Weighted clusters for the spin-1 Heisenberg model on the pendant-spin triakis triangular lattice, J = (0.6, 1, 0.4, 0.8)

Spins 1 sit on the infinite triakis triangular lattice with one extra site hanging from every site. Its 2D cell has six sites (A, B1, B2, C, D1, D2), and A(1,0) is A shifted by (1,0) cells. Each cell's twelve bonds form four symmetry classes:
class 1, J₁ = 0.6: A–A(1,0), A–A(0,1), A–A(1,−1) (making a connected net)
class 2, J₂ = 1: A–B1, A–B1(−1,0), A–B1(0,−1), A–B2, A–B2(1,0), A–B2(0,1) (making a connected net)
class 3, J₃ = 0.4: A–C (to the pendant sites, making dimers)
class 4, J₄ = 0.8: B1–D1, B2–D2 (to the pendant sites, making dimers)
H = Σ J Sᵢ·Sⱼ counts each bond once, with ħ = 1. Bound the ground-state energy per site, e.

Bounds are rounded outwards (lower ones down, upper ones up). Gaps and percentages come from the printed numbers.

Let c₁, c₂, c₃, c₄ be the means of ⟨S·S⟩ over each class. Then e = 0.3 c₁ + c₂ + (1/15)c₃ + (4/15)c₄. Adding angular momenta shows c₃ ≥ −2 on a bond, c₄ ≥ −2 on a bond, 3c₂ + c₄ ≥ −5 on a four-arm star (B1, A, D1, A(1,0), A(0,1)) and 3c₁ + 3c₂ ≥ −4 on a tetrahedron (A, B1, A(1,0), A(0,1)). Multiplying by 1/15, 1/30, 7/30 and 0.1 and summing gives e ≥ −1.7667.

Any state bounds e from above. These repeat a unit along the given cell vectors, perhaps with commuting or disjoint gates on top, so that interval arithmetic can evaluate them on the infinite lattice.
optimized unit | repeated by | e ≤
six unentangled spins | (1,0) (0,1) | −1.0333
six spins with 12 commuting gates exp(−iθSᶻSᶻ), one a bond, in local axes | (1,0) (0,1) | −1.2271
one 10-site and two 1-site clusters | (1,0) (1,−2) | −1.1795
one 10-site and two 1-site clusters joined by two 3-site gates | (1,0) (1,−2) | −1.2294

For Anderson's cluster bound, spread one cell's total couplings, 1.8 for c₁, 6 for c₂, 0.4 for c₃ and 1.6 for c₄, over the matching terms in a cluster, to make an operator W. Averaged over its symmetry copies, ⟨W⟩ = 6e in the ground state, so e ≥ λ/6 for its lowest eigenvalue λ. The weights can be tuned, and other terms added with weights that cancel over equivalent places, since neither changes that average. These are four of 4 clusters tried:
I, a class-2 bond with four of its 13 neighbours: A, B1, C, D1, A(1,0), A(0,1)
II, a class-2 bond with six of its 13 neighbours: A, B1, C, D1, A(1,0), A(0,1), B2(1,0), B2(0,1)
III, B1 with its four neighbours and three further sites: B1, D1, A, A(1,0), A(0,1), C, C(1,0), C(0,1)
IV, a class-2 bond with eight of its 13 neighbours: A, B1, C, D1, A(1,0), A(0,1), B2(1,0), B2(0,1), A(1,−1), A(−1,1)

The table has certified lower bounds on e, with the number of free weights in brackets. The gap is from a row's best bound to the best trial state's energy, relative to that energy's magnitude, 1.2294.
cluster | sites | bonds by class | equal weights | tuned weights | added pair terms | added four-site terms | gap | seconds
I | 6 | 3+3+1+1 | −1.3917 | −1.3855 (2) | −1.3846 (6) | −1.3846 (11) | 13% | 0.2
II | 8 | 3+7+1+1 | −1.5243 | −1.3669 (4) | −1.3667 (12) | −1.3667 (34) | 11% | 0.8
III | 8 | 3+3+3+1 | −1.3845 | none free | none free | none free | 13% | 0.1
IV | 10 | 7+9+1+1 | −1.4550 | −1.3638 (7) | −1.3612 (22) | not run | 11% | 27
On IV, tuned weights close 40% of the gap from −1.4550 and added pair terms 1.2%.

Number the sites of II from 1 to 8. Each row's terms share its weight evenly.
for | terms | equal weight | mean in a ground state of that W | tuned weight
c₁ | 1–5, 1–6 | 1.2 | 0.299 | 1.285
c₁ | 5–6 | 0.6 | −1.240 | 0.515
c₂ | 1–2 | 6/7 | −0.941 | 1.992
c₂ | 1–7, 1–8 | 12/7 | −1.149 | 0.749
c₂ | 2–5, 2–6 | 12/7 | −0.346 | 3.238
c₂ | 5–7, 6–8 | 12/7 | −1.270 | 0.021
c₃ | 1–3 | 0.4 | −1.020 | 0.4
c₄ | 2–4 | 1.6 | −1.754 | 1.6
Equal weights let c₂ be −1.270 on 5–7 but −0.346 on the equivalent 2–5. Tuning gives these two terms the weights 0.011 and 1.6, and both means become −1.233 in a mixture of the tuned W's lowest states. For total Sᶻ = 0, 1, 2, 3, 4, W's lowest levels are −8.2010, −8.2010, −8.1845, −8.1209, −7.9511, and no other sector goes below the least of them. With these rounded weights, interval Cholesky factorization proves W ≥ −8.2010, so e ≥ −1.3669.

The best lower bound is the table's entry for IV with added pair terms, whose certificate isn't printed. So −1.3612 ≤ e ≤ −1.2294, which is 0.1961 to 0.3279 below the unentangled state's −1.0333.
uncertified mean | optimum of cluster IV | best trial state | difference × coefficient in e
c₁ | 0.8004 | 0.7897 | −0.0032
c₂ | −1.1727 | −1.0550 | 0.1177
c₃ | −1.3321 | −0.8464 | 0.0324
c₄ | −1.2739 | −1.3308 | −0.0152
The last column adds up to 0.1317, which differs from cluster IV's gap of 0.1318 owing to rounding.

Retuning cluster II, without added terms, at other values of J₃ gives these bounds, beside its uncertified means:
J₃ | e ≥ | c₁ | c₂ | c₃ | c₄
−0.2 | −1.3149 | 0.97 | −1.26 | 0.91 | −1.20
0 | −1.2858 | 1.00 | −1.27 | 0.37 | −1.18
0.2 | −1.3256 | 1.00 | −1.26 | −1.21 | −1.21
0.6 | −1.4112 | 0.83 | −1.18 | −1.37 | −1.29
0.8 | −1.4578 | 0.75 | −1.14 | −1.43 | −1.32
1.2 | −1.5553 | 0.66 | −1.09 | −1.50 | −1.37
Used as a trial state at another J₃, the original ground state has energy e + ((1/6)c₃)(J₃ − 0.4), which can't be below that row's bound. Since e ≤ −1.2294, J₃ = 0 gives c₃ ≤ (−1.2858 + 1.2294)/(−1/15) ≤ 0.846.